A lower bound worked in full for HSiO⁻ with Si–O at 2.7 Å, (4e, 4o)

The model geometry is Cs, with these bond lengths in Å: Si–O 1.58; Si–H 1.65. Angle: H–Si–O 107°. From there Si–O is set to 2.7 Å, the pieces moving rigidly. H is the Coulomb Hamiltonian of 4 electrons in the 4 natural orbitals of a ¹A′ CASSCF/cc-pVDZ solution, with 10 inner orbitals (9 a′, 1 a″) kept full.

Orbitals (Cs labels; main atomic weights):
1 (a′): σ(Si–O); O 2p 71%, Si 3p 28%
2 (a″): π(Si–O); O 2p 55%, Si 3p 44%
3 (a″): π*(Si–O); Si 3p 55%, O 2p 44%
4 (a′): σ*(Si–O); Si 3p 65%, O 2p 27%

With E_pq = Σ_σ a†_pσ a_qσ, and leaving out the constant energy of the nuclei and inner orbitals, H = Σ h_pq E_pq + ½ Σ (pq|rs)(E_pq E_rs − δ_qr E_ps). The integrals below, rounded to whole millihartrees (mEh), define this finite model, whose lower bounds say nothing about the continuum. Those not related to them by permutation symmetry are zero.
h₁₁ = −1445, h₂₂ = −1217, h₃₃ = −1112, h₄₄ = −1034, h₁₄ = 405, h₂₃ = 480
(11|11) = 514, (22|22) = 388, (33|33) = 370, (44|44) = 401, (11|22) = 403, (11|33) = 382, (11|44) = 426, (22|33) = 376, (22|44) = 356, (33|44) = 349
(12|12) = 19, (13|13) = 15, (14|14) = 168, (23|23) = 195, (24|24) = 15, (34|34) = 16
(11|14) = −170, (11|23) = −170, (12|13) = −11, (12|24) = −6, (12|34) = 15, (13|24) = 13, (13|34) = −6, (14|22) = −108, (14|23) = 150, (14|33) = −91, (14|44) = −88, (22|23) = −132, (23|33) = −105, (23|44) = −87, (24|34) = −2

Enclose its lowest singlet energy E by a trial state and a certificate short enough to check.

Energy bounds are rounded outwards (lower ones down, upper ones up), and floors on eigenvalues and the certificate's constant are rounded down. Gaps come from the printed energies.

The determinant Φ with occupations |2200⟩ has E₀ = 2h₁₁ + 2h₂₂ + (11|11) + (22|22) + 4(11|22) − 2(12|12) = −2848. These orthogonal functions have its spin:
E₃₂²Φ/2, with coupling to Φ (23|23) = 195, lies −2h₂₂ + 2h₃₃ − (22|22) + (33|33) − 4(11|22) + 4(11|33) + 2(12|12) − 2(13|13) = 116 above it
E₄₁²Φ/2, with coupling to Φ (14|14) = 168, lies −2h₁₁ + 2h₄₄ − (11|11) + (44|44) − 4(11|22) + 4(22|44) + 2(12|12) − 2(24|24) = 529 above it
E₃₁²E₄₂²Φ/4, with coupling to Φ 0
E₃₂E₄₁Φ, with squared norm 4 and coupling to Φ −2(13|24) + 4(14|23) = 574
On Φ and these, H − E₀ has the lower triangle [0; 195, 116; 168, 0, 529; 0, 168, 195, 691; 574, 570, 570, 574, 2650]. The coefficients 1, −0.63, −0.24, 0.21, −0.06 give E ≤ −2848 − 297.7617/1.513 ≤ −3044.80. Full CI, which is numerically exact, gives E ≤ −3053.865, so the correlation energy E₀ − E is 205.865 mEh.

On 4 electrons, H is a sum over pairs of K = (h + h′)/3 + v, where h and h′ act on the pair's two electrons and v is their repulsion. A singlet has on average 3 singlet and 3 triplet pairs. Each costs at least K's lowest eigenvalue for its spin (the D condition). The normalized pair 11 has 2×(−1445)/3 + 514 = −449.3, and 12 has (−1445 − 1217)/3 + 403 ± 19. Here are K's blocks, as rounded lower triangles, each with a floor on its eigenvalues that was proved by exact elimination.
Singlet 11, 14, 22, 23, 33, 44: [−449.3; −49.5, −232.3; 19.0, −8.5, −423.3; −15.6, 28.0, 39.6, −205.3; 15.0, −8.5, 195.0, 77.8, −371.3; 168.0, 66.5, 15.0, −2.8, 16.0, −288.3] ≥ −595.7
Singlet 12, 13, 24, 34: [−465.3; −21.0, −455.3; 21.0, 165.0, −379.3; 163.0, 38.0, 71.0, −350.3] ≥ −602.7
Triplet 12, 13, 24, 34: [−503.3; 1.0, −485.3; −33.0, −135.0, −409.3; −137.0, −50.0, 75.0, −382.3] ≥ −604.9
Triplet 14, 23: [−568.3; 2.0, −595.3] ≥ −595.5
So E ≥ −3×602.7 − 3×604.9 = −3622.8, a gap of 276% of the correlation energy.

Holes give the Q condition. The full shell has the Fock elements F₁₁ = −1445 + 514 + 2×403 − 19 + 2×382 − 15 + 2×426 − 168 = 1289, F₂₂ = −1217 + 388 + 2×403 − 19 + 2×376 − 195 + 2×356 − 15 = 1212, F₃₃ = −1112 + 370 + 2×382 − 15 + 2×376 − 195 + 2×349 − 16 = 1246, F₄₄ = −1034 + 401 + 2×426 − 168 + 2×356 − 15 + 2×349 − 16 = 1430, F₁₄ = −239 and F₂₃ = −258, and the energy tr(h + F) = 369. Its 4 holes have −F for h and the same repulsion, and form 3 singlet and 3 triplet pairs.
Singlet 11, 14, 22, 23, 33, 44: [−345.3; −127.8, −312.3; 19.0, −8.5, −420.0; −15.6, 28.0, −65.1, −248.3; 15.0, −8.5, 195.0, −26.9, −460.7; 168.0, −11.8, 15.0, −2.8, 16.0, −552.3] ≥ −655.4
Singlet 12, 13, 24, 34: [−411.7; −95.0, −448.0; −34.3, 165.0, −509.7; 163.0, −17.3, −3.0, −527.0] ≥ −662.5
Triplet 12, 13, 24, 34: [−449.7; −73.0, −478.0; 22.3, −135.0, −539.7; −137.0, 5.3, 1.0, −559.0] ≥ −666.6
Triplet 14, 23: [−648.3; 2.0, −638.3] ≥ −648.8
So E ≥ 369 − 3×662.5 − 3×666.6 = −3618.3, a gap of 274%.

Subtracting squares first does better. Let γ_pq = ⟨E_pq⟩ and Γ_pq,rs = Σ_στ ⟨a†_pσ a†_qτ a_sτ a_rσ⟩ = Γ_qp,sr = Γ_rs,pq in a real state, so that ⟨H⟩ = Σ h_pq γ_pq + ½ Σ (pr|qs) Γ_pq,rs. ‖B‖² is ⟨B†B⟩ summed over any spin components, P†_pq = a†_p↑a†_q↓ + a†_q↑a†_p↓ (one term if p = q), and σ_pq = a†_p σ a_q with Pauli's matrices.
s₁ = ‖E₁₄ + 0.81E₂₃ + 0.66E₃₂ + 0.55E₄₁‖² = 0.3025γ₁₁ + 0.4356γ₂₂ + 0.6561γ₃₃ + γ₄₄ + 1.3025Γ₁₄,₄₁ + 1.0917Γ₂₃,₃₂ + 1.1Γ₁₁,₄₄ + 2.211Γ₁₂,₄₃ + 2.346Γ₁₃,₄₂ + 1.0692Γ₂₂,₃₃
s₂ = ‖P†₁₁ + 0.8P†₂₂ − 0.77P†₁₄ + 0.54P†₃₃‖² = 3.1174 − 1.5929γ₁₁ − 0.64γ₂₂ − 0.2916γ₃₃ − 0.5929γ₄₄ + 1.54γ₁₄ + 0.5Γ₁₁,₁₁ + 0.5929Γ₁₄,₁₄ + 0.5929Γ₁₄,₄₁ + 0.32Γ₂₂,₂₂ + 0.1458Γ₃₃,₃₃ − 1.54Γ₁₁,₁₄ + 0.8Γ₁₁,₂₂ + 0.54Γ₁₁,₃₃ − 1.232Γ₁₄,₂₂ − 0.8316Γ₁₄,₃₃ + 0.432Γ₂₂,₃₃
s₃ = ‖0.86E₂₃ + 0.56E₃₂ − 0.56E₁₁ + 1‖² = 1 − 0.8064γ₁₁ + 0.3136γ₂₂ + 0.7396γ₃₃ + 2.84γ₂₃ + 0.3136Γ₁₁,₁₁ + 1.0532Γ₂₃,₃₂ − 1.5904Γ₁₂,₁₃ + 0.9632Γ₂₂,₃₃
s₄ = ‖E₁₄ + 0.41E₃₂ + 0.38E₄₁ + 0.33E₃₃‖² = 0.1444γ₁₁ + 0.1681γ₂₂ + 0.1089γ₃₃ + γ₄₄ + 0.2706γ₂₃ + 1.1444Γ₁₄,₄₁ + 0.1681Γ₂₃,₃₂ + 0.1089Γ₃₃,₃₃ + 0.76Γ₁₁,₄₄ + 0.82Γ₁₂,₄₃ + 0.3116Γ₁₃,₄₂ + 0.9108Γ₁₃,₄₃ + 0.2706Γ₂₃,₃₃
s₅ = ‖σ₁₁ − 0.99σ₃₃ + 0.83σ₁₄ + 0.34σ₂₃‖² = 3γ₁₁ + 3.2871γ₃₃ + 2.0667γ₄₄ + 4.98γ₁₄ − 3Γ₁₁,₁₁ + 1.98Γ₁₃,₁₃ + 3.96Γ₁₃,₃₁ − 1.3778Γ₁₄,₁₄ − 0.6889Γ₁₄,₄₁ − 0.2312Γ₂₃,₂₃ − 0.1156Γ₂₃,₃₂ − 2.9403Γ₃₃,₃₃ − 4.98Γ₁₁,₁₄ − 0.68Γ₁₂,₁₃ − 1.36Γ₁₂,₃₁ − 1.1288Γ₁₃,₂₄ + 3.2868Γ₁₃,₃₄ − 0.5644Γ₁₃,₄₂ + 1.6434Γ₁₃,₄₃ + 2.0196Γ₂₃,₃₃
s₆ = ‖P†₁₁ − 0.51P†₁₄ + 0.25P†₄₄ − 0.14P†₂₃‖² = 1.6219 − 1.2601γ₁₁ − 0.0196γ₂₂ − 0.0196γ₃₃ − 0.3226γ₄₄ + 1.275γ₁₄ + 0.5Γ₁₁,₁₁ + 0.2601Γ₁₄,₁₄ + 0.2601Γ₁₄,₄₁ + 0.0196Γ₂₃,₂₃ + 0.0196Γ₂₃,₃₂ + 0.03125Γ₄₄,₄₄ − 1.02Γ₁₁,₁₄ − 0.28Γ₁₁,₂₃ + 0.25Γ₁₁,₄₄ + 0.1428Γ₁₄,₂₃ + 0.1428Γ₁₄,₃₂ − 0.255Γ₁₄,₄₄ − 0.07Γ₂₃,₄₄
s₇ = ‖E₂₃ + 0.92E₃₂ + 0.86E₁₄ + 0.79E₄₄‖² = 0.8464γ₂₂ + γ₃₃ + 1.3637γ₄₄ + 0.7396Γ₁₄,₄₁ + 1.8464Γ₂₃,₃₂ + 0.6241Γ₄₄,₄₄ + 1.5824Γ₁₂,₄₃ + 1.72Γ₁₃,₄₂ + 1.3588Γ₁₄,₄₄ + 1.84Γ₂₂,₃₃ + 3.0336Γ₂₄,₃₄
s₈ = ‖σ₃₃ + 0.9σ₁₄ − 0.79σ₂₃ + 0.51σ₁₁‖² = 0.7803γ₁₁ + 4.8723γ₃₃ + 2.43γ₄₄ + 2.754γ₁₄ − 0.7803Γ₁₁,₁₁ − 1.02Γ₁₃,₁₃ − 2.04Γ₁₃,₃₁ − 1.62Γ₁₄,₁₄ − 0.81Γ₁₄,₄₁ − 1.2482Γ₂₃,₂₃ − 0.6241Γ₂₃,₃₂ − 3Γ₃₃,₃₃ − 2.754Γ₁₁,₁₄ + 0.8058Γ₁₂,₁₃ + 1.6116Γ₁₂,₃₁ + 2.844Γ₁₃,₂₄ − 3.6Γ₁₃,₃₄ + 1.422Γ₁₃,₄₂ − 1.8Γ₁₃,₄₃ + 4.74Γ₂₃,₃₃
s₉ = ‖P†₁₂ − 0.76P†₁₃ − 0.5P†₂₄ + 0.42P†₃₄‖² = 4.008 − 1.5776γ₁₁ − 1.25γ₂₂ − 0.754γ₃₃ − 0.4264γ₄₄ + 1.6384γ₁₄ + 1.94γ₂₃ + Γ₁₂,₁₂ + Γ₁₂,₂₁ + 0.5776Γ₁₃,₁₃ + 0.5776Γ₁₃,₃₁ + 0.25Γ₂₄,₂₄ + 0.25Γ₂₄,₄₂ + 0.1764Γ₃₄,₃₄ + 0.1764Γ₃₄,₄₃ − 1.52Γ₁₂,₁₃ − Γ₁₂,₂₄ − 1.52Γ₁₂,₃₁ + 0.84Γ₁₂,₃₄ − Γ₁₂,₄₂ + 0.84Γ₁₂,₄₃ + 0.76Γ₁₃,₂₄ − 0.6384Γ₁₃,₃₄ + 0.76Γ₁₃,₄₂ − 0.6384Γ₁₃,₄₃ − 0.42Γ₂₄,₃₄ − 0.42Γ₂₄,₄₃
s₁₀ = ‖E₂₄ + 0.84E₁₃ − 0.74E₃₄ − 0.35E₄₃‖² = 0.8281γ₃₃ + 1.5476γ₄₄ + 0.7056Γ₁₃,₃₁ + Γ₂₄,₄₂ + 0.6701Γ₃₄,₄₃ − 0.588Γ₁₃,₃₄ + 1.68Γ₁₄,₃₂ − 1.2432Γ₁₄,₃₃ − 0.7Γ₂₃,₄₄ − 1.48Γ₂₄,₄₃ + 0.518Γ₃₃,₄₄

In ⟨H⟩ − 89.2s₁ − 12s₂ − 18s₃ − 30s₄ − s₅ − 100.7s₆ − 31.2s₇ − 2.8s₈ − 19s₉ − 7s₁₀, these coefficients change:
constant: −3.1174×12 − 18 − 1.6219×100.7 − 4.008×19 ≥ −294.89
γ₁₁: −1445 − 0.3025×89.2 + 1.5929×12 + 0.8064×18 − 0.1444×30 − 3×1 + 1.2601×100.7 − 0.7803×2.8 + 1.5776×19 ≈ −1291
γ₂₂: −1217 − 0.4356×89.2 + 0.64×12 − 0.3136×18 − 0.1681×30 + 0.0196×100.7 − 0.8464×31.2 + 1.25×19 ≈ −1259.55
γ₃₃: −1112 − 0.6561×89.2 + 0.2916×12 − 0.7396×18 − 0.1089×30 − 3.2871×1 + 0.0196×100.7 − 31.2 − 4.8723×2.8 + 0.754×19 − 0.8281×7 ≈ −1221.23
γ₄₄: −1034 − 89.2 + 0.5929×12 − 30 − 2.0667×1 + 0.3226×100.7 − 1.3637×31.2 − 2.43×2.8 + 0.4264×19 − 1.5476×7 ≈ −1167.75
γ₁₄: 810 − 1.54×12 − 4.98×1 − 1.275×100.7 − 2.754×2.8 − 1.6384×19 ≈ 619.31
γ₂₃: 960 − 2.84×18 − 0.2706×30 − 1.94×19 ≈ 863.9
Γ₁₁,₁₁: 257 − 0.5×12 − 0.3136×18 + 3×1 − 0.5×100.7 + 0.7803×2.8 ≈ 200.19
Γ₁₂,₁₂: 403 − 19 = 384
Γ₁₂,₂₁: 19 − 19 = 0
Γ₁₃,₁₃: 382 − 1.98×1 + 1.02×2.8 − 0.5776×19 ≈ 371.9
Γ₁₃,₃₁: 15 − 3.96×1 + 2.04×2.8 − 0.5776×19 − 0.7056×7 ≈ 0.84
Γ₁₄,₁₄: 426 − 0.5929×12 + 1.3778×1 − 0.2601×100.7 + 1.62×2.8 ≈ 398.61
Γ₁₄,₄₁: 168 − 1.3025×89.2 − 0.5929×12 − 1.1444×30 + 0.6889×1 − 0.2601×100.7 − 0.7396×31.2 + 0.81×2.8 ≈ −35.94
Γ₂₂,₂₂: 194 − 0.32×12 = 190.16
Γ₂₃,₂₃: 376 + 0.2312×1 − 0.0196×100.7 + 1.2482×2.8 ≈ 377.75
Γ₂₃,₃₂: 195 − 1.0917×89.2 − 1.0532×18 − 0.1681×30 + 0.1156×1 − 0.0196×100.7 − 1.8464×31.2 + 0.6241×2.8 ≈ 15.9
Γ₂₄,₂₄: 356 − 0.25×19 = 351.25
Γ₂₄,₄₂: 15 − 0.25×19 − 7 = 3.25
Γ₃₃,₃₃: 185 − 0.1458×12 − 0.1089×30 + 2.9403×1 + 3×2.8 ≈ 191.32
Γ₃₄,₃₄: 349 − 0.1764×19 ≈ 345.65
Γ₃₄,₄₃: 16 − 0.1764×19 − 0.6701×7 ≈ 7.96
Γ₄₄,₄₄: 200.5 − 0.03125×100.7 − 0.6241×31.2 ≈ 177.88
Γ₁₁,₁₄: −340 + 1.54×12 + 4.98×1 + 1.02×100.7 + 2.754×2.8 ≈ −206.11
Γ₁₁,₂₂: 19 − 0.8×12 = 9.4
Γ₁₁,₂₃: −22 + 0.28×100.7 ≈ 6.2
Γ₁₁,₃₃: 15 − 0.54×12 = 8.52
Γ₁₁,₄₄: 168 − 1.1×89.2 − 0.76×30 − 0.25×100.7 ≈ 21.91
Γ₁₂,₁₃: −340 + 1.5904×18 + 0.68×1 − 0.8058×2.8 + 1.52×19 ≈ −284.07
Γ₁₂,₂₄: −12 + 19 = 7
Γ₁₂,₃₁: −22 + 1.36×1 − 1.6116×2.8 + 1.52×19 ≈ 3.73
Γ₁₂,₃₄: 26 − 0.84×19 = 10.04
Γ₁₂,₄₂: −216 + 19 = −197
Γ₁₂,₄₃: 300 − 2.211×89.2 − 0.82×30 − 1.5824×31.2 − 0.84×19 ≈ 12.85
Γ₁₃,₂₄: 30 + 1.1288×1 − 2.844×2.8 − 0.76×19 ≈ 8.73
Γ₁₃,₃₄: −12 − 3.2868×1 + 3.6×2.8 + 0.6384×19 + 0.588×7 ≈ 11.04
Γ₁₃,₄₂: 300 − 2.346×89.2 − 0.3116×30 + 0.5644×1 − 1.72×31.2 − 1.422×2.8 − 0.76×19 ≈ 9.87
Γ₁₃,₄₃: −182 − 0.9108×30 − 1.6434×1 + 1.8×2.8 + 0.6384×19 ≈ −193.8
Γ₁₄,₂₂: −12 + 1.232×12 ≈ 2.78
Γ₁₄,₂₃: 30 − 0.1428×100.7 ≈ 15.62
Γ₁₄,₃₂: 26 − 0.1428×100.7 − 1.68×7 ≈ −0.14
Γ₁₄,₃₃: −12 + 0.8316×12 + 1.2432×7 ≈ 6.68
Γ₁₄,₄₄: −176 + 0.255×100.7 − 1.3588×31.2 ≈ −192.72
Γ₂₂,₃₃: 195 − 1.0692×89.2 − 0.432×12 − 0.9632×18 − 1.84×31.2 ≈ 19.7
Γ₂₃,₃₃: −210 − 0.2706×30 − 2.0196×1 − 4.74×2.8 ≈ −233.41
Γ₂₃,₄₄: −4 + 0.07×100.7 + 0.7×7 ≈ 7.95
Γ₂₄,₃₄: −174 − 3.0336×31.2 + 0.42×19 ≈ −260.67
Γ₂₄,₄₃: −4 + 0.42×19 + 1.48×7 = 14.34
Γ₃₃,₄₄: 16 − 0.518×7 ≈ 12.37
Sharing each, unrounded, among its equal moments gives new integrals, and a new K.
Singlet 11, 14, 22, 23, 33, 44: [−460.29; 0.23, −456.92; 9.40, 1.97, −459.38; 4.38, 7.74, 16.95, −433.27; 8.52, 4.72, 19.70, 38.58, −431.51; 21.91, 9.70, 15.00, 5.62, 12.37, −422.74] ≥ −472.28
Singlet 12, 13, 24, 34: [−466.18; 3.81, −464.67; 8.22, 9.30, −454.60; 11.44, 11.84, 20.82, −442.72] ≥ −471.31
Triplet 12, 13, 24, 34: [−466.18; 0.09, −466.35; −1.22, −0.57, −461.10; −1.40, −0.80, 6.48, −458.64] ≥ −466.53
Triplet 14, 23: [−385.04; 7.88, −465.08] ≥ −465.85
So E ≥ −294.89 − 3×472.28 − 3×466.53 = −3111.32, a gap of 28%, and with the short trial state −3111.32 ≤ E ≤ −3044.80.

What each square buys, with the weights optimized afresh each time:
square | E ≥ with those up to it | E ≥ with all but it
s₁ | −3274 | −3438
s₂ | −3235.7 | −3123.5
s₃ | −3222.2 | −3127.6
s₄ | −3200.6 | −3150.2
s₅ | −3196.0 | −3118.4
s₆ | −3192.5 | −3175.6
s₇ | −3155.6 | −3175.6
s₈ | −3141.1 | −3135.9
s₉ | −3125.8 | −3139.2
s₁₀ | −3109.1 | −3125.8

A semidefinite program over all squares of aa, a†a† and a†a (DQG) certifies −3066.15 (a gap of 6.0%, in 0.03 s). Adding T1 and T2′, the sums of two squares of cubic operators whose three-electron terms cancel, gives −3056.76 (a gap of 1.4%, in 0.1 s).